A lower bound from overlapping impurity models for a C₁₆H₁₂ hydrocarbon with two hexagons and one octagon in the Hubbard model

The molecule is C₁₆H₁₂, with the SMILES C1=Cc2ccccc2C=Cc2ccccc21. Its 16 carbons, numbered in that order, have one π orbital each, and the 18 bonds are 1–2–…–16, 1–16, 3–8 and 11–16. The Hamiltonian is H = −t Σ hᵢⱼ + U Σ nᵢ↑nᵢ↓, where hᵢⱼ = Σσ (c†ᵢσ cⱼσ + h.c.) hops along a bond. Here t = 1 and U = 1.5, so energies are in units of t.

We bound E₀, the lowest energy of this finite lattice model with 16 π electrons, by writing H as small impurity models plus free electrons.

Bounds are rounded outwards (lower ones down, upper ones up, after a tiny safety margin that can shift even round values). Gaps and their percentages come from the printed numbers.

The Hückel levels are ±2.356, ±2.127, ±1.576, ±1.477, ±1.197, ±1.095, ±0.747 and ±0.262, so 16 free electrons close a shell below a gap of 0.524. The best determinant found gives −15.676 and a matrix-product state of bond dimension 320 gives E₀ ≤ −16.301. The difference, 0.625, serves as the correlation energy.

Let P be the spin-summed density matrix of free electrons at a temperature τ. For τ = 0.5, the best of seven tried for single atoms, the chemical potential is 0.00 and the occupations, each rounded from its full value, are 1.98, 1.97, 1.92, 1.90, 1.83, 1.80, 1.63, 1.26, 0.74, 0.37, 0.20, 0.17, 0.10, 0.08, 0.03 and 0.02. In P, atom i is tied to just one other orbital, its bath fᵢ ∝ Σ Pᵢⱼcⱼ over j ≠ i. Since 1.5n↑n↓ = 0.75(n − 1)² + 0.75(n − 1), we take from H, for each atom, the two-orbital piece 0.75(nᵢ − 1)² − vΣσ(c†ᵢσfᵢσ + h.c.), with fᵢ normalized. What remains has no interaction, and the lowest energies of all the parts add up to a lower bound, although the fᵢ overlap. A piece's lowest energy is 0.375 − √(0.140625 + 4v²). Below, fᵢ is row i of 100P, rounded and without its smallest entries, for the first of the equivalent atoms; v is tuned; and the slack is the piece's mean in the symmetry-averaged trial state less its bound.

atoms | fᵢ ∝ | v | energy ≥ | slack
1, 2, 9, 10 | 58c₂ + 49c₁₆ − 9c₄ − 6c₈ − 6c₁₄ − 5c₁₀ − 5c₁₂ + 3c₆ | 0.38 | −0.4725 | 0.072
3, 8, 11, 16 | 52c₄ + 49c₂ + 45c₈ − 15c₆ − 6c₁₀ − 6c₁₆ | 0.48 | −0.6557 | 0.067
4, 7, 12, 15 | 58c₅ + 52c₃ − 17c₇ − 9c₁ − 5c₉ | 0.48 | −0.6557 | 0.047
5, 6, 13, 14 | 58c₄ + 56c₆ − 15c₈ − 6c₂ + 3c₁₀ | 0.45 | −0.6001 | 0.048

The 16 pieces add up to at least −9.536. H's one-body matrix less theirs has eigenvalues e = ±1.3086, ±1.0094, ±0.6252, ±0.5004, ±0.3030, ±0.1742, ±0.0455 and ±0.0001, and the remainder is Σ e(n − 1) over those orbitals. With 16 electrons Σ e(n − 1) is at least −7.933, so E₀ ≥ −7.933 − 9.536 = −17.469. The 16 pieces' slacks add up to 0.936, which is 80% of the 1.168 between this and the upper bound. The pieces take so much hopping that the gap at the Fermi level shrinks from 0.524 to almost nothing in the remainder.

With P unrounded, τ sets how far the baths reach. A piece can also be a bond with its baths (orthogonalized to it and each other), any one-body terms and tuned shares of U. Each bound is found and verified in about 0.08 s for atoms and 0.7 s for bonds, and gaps are shares of the correlation energy.

τ | neighbours' share of Σ Pᵢⱼ², i ≠ j | E₀ ≥ from 16 atoms | gap | E₀ ≥ from 18 bonds | gap
0.1 | 87% | −18.230 | 309% | −16.641 | 54%
0.2 | 90% | −17.784 | 237% | −16.751 | 72%
0.3 | 92% | −17.529 | 196% | −16.798 | 80%
0.5 | 96% | −17.438 | 182% | −16.803 | 80%
0.7 | 98% | −17.578 | 204% | −16.824 | 84%
1 | 99% | −17.804 | 240% | −16.860 | 89%
2 | 99.9% | −18.072 | 283% | −16.924 | 100%

At τ = 0.1, the 24 connected triples with their baths (up to six orbitals, 37 s) give E₀ ≥ −16.406, a gap of 17%. Without baths, the bounds and gaps are −21.677 (860%) for atoms, −20.047 (599%) for bonds, −18.373 (332%) for triples and −17.213 (146%) for connected sets of four. At best, −16.406 ≤ E₀ ≤ −16.301. At other U, the best of those temperatures give:

U | best determinant | E₀ ≤ | τ | E₀ ≥ from atoms | gap | τ | E₀ ≥ from bonds | gap
0.5 | −19.676 | −19.745 | 0.2 | −20.017 | 394% | 0.1 | −19.802 | 83%
1 | −17.676 | −17.953 | 0.3 | −18.656 | 254% | 0.1 | −18.115 | 58%
2 | −13.720 | −14.791 | 0.5 | −16.319 | 143% | 0.1 | −15.393 | 56%
4 | −8.321 | −10.161 | 1 | −12.653 | 135% | 1 | −11.022 | 47%
8 | −4.408 | −5.751 | 2 | −8.141 | 178% | 2 | −6.481 | 54%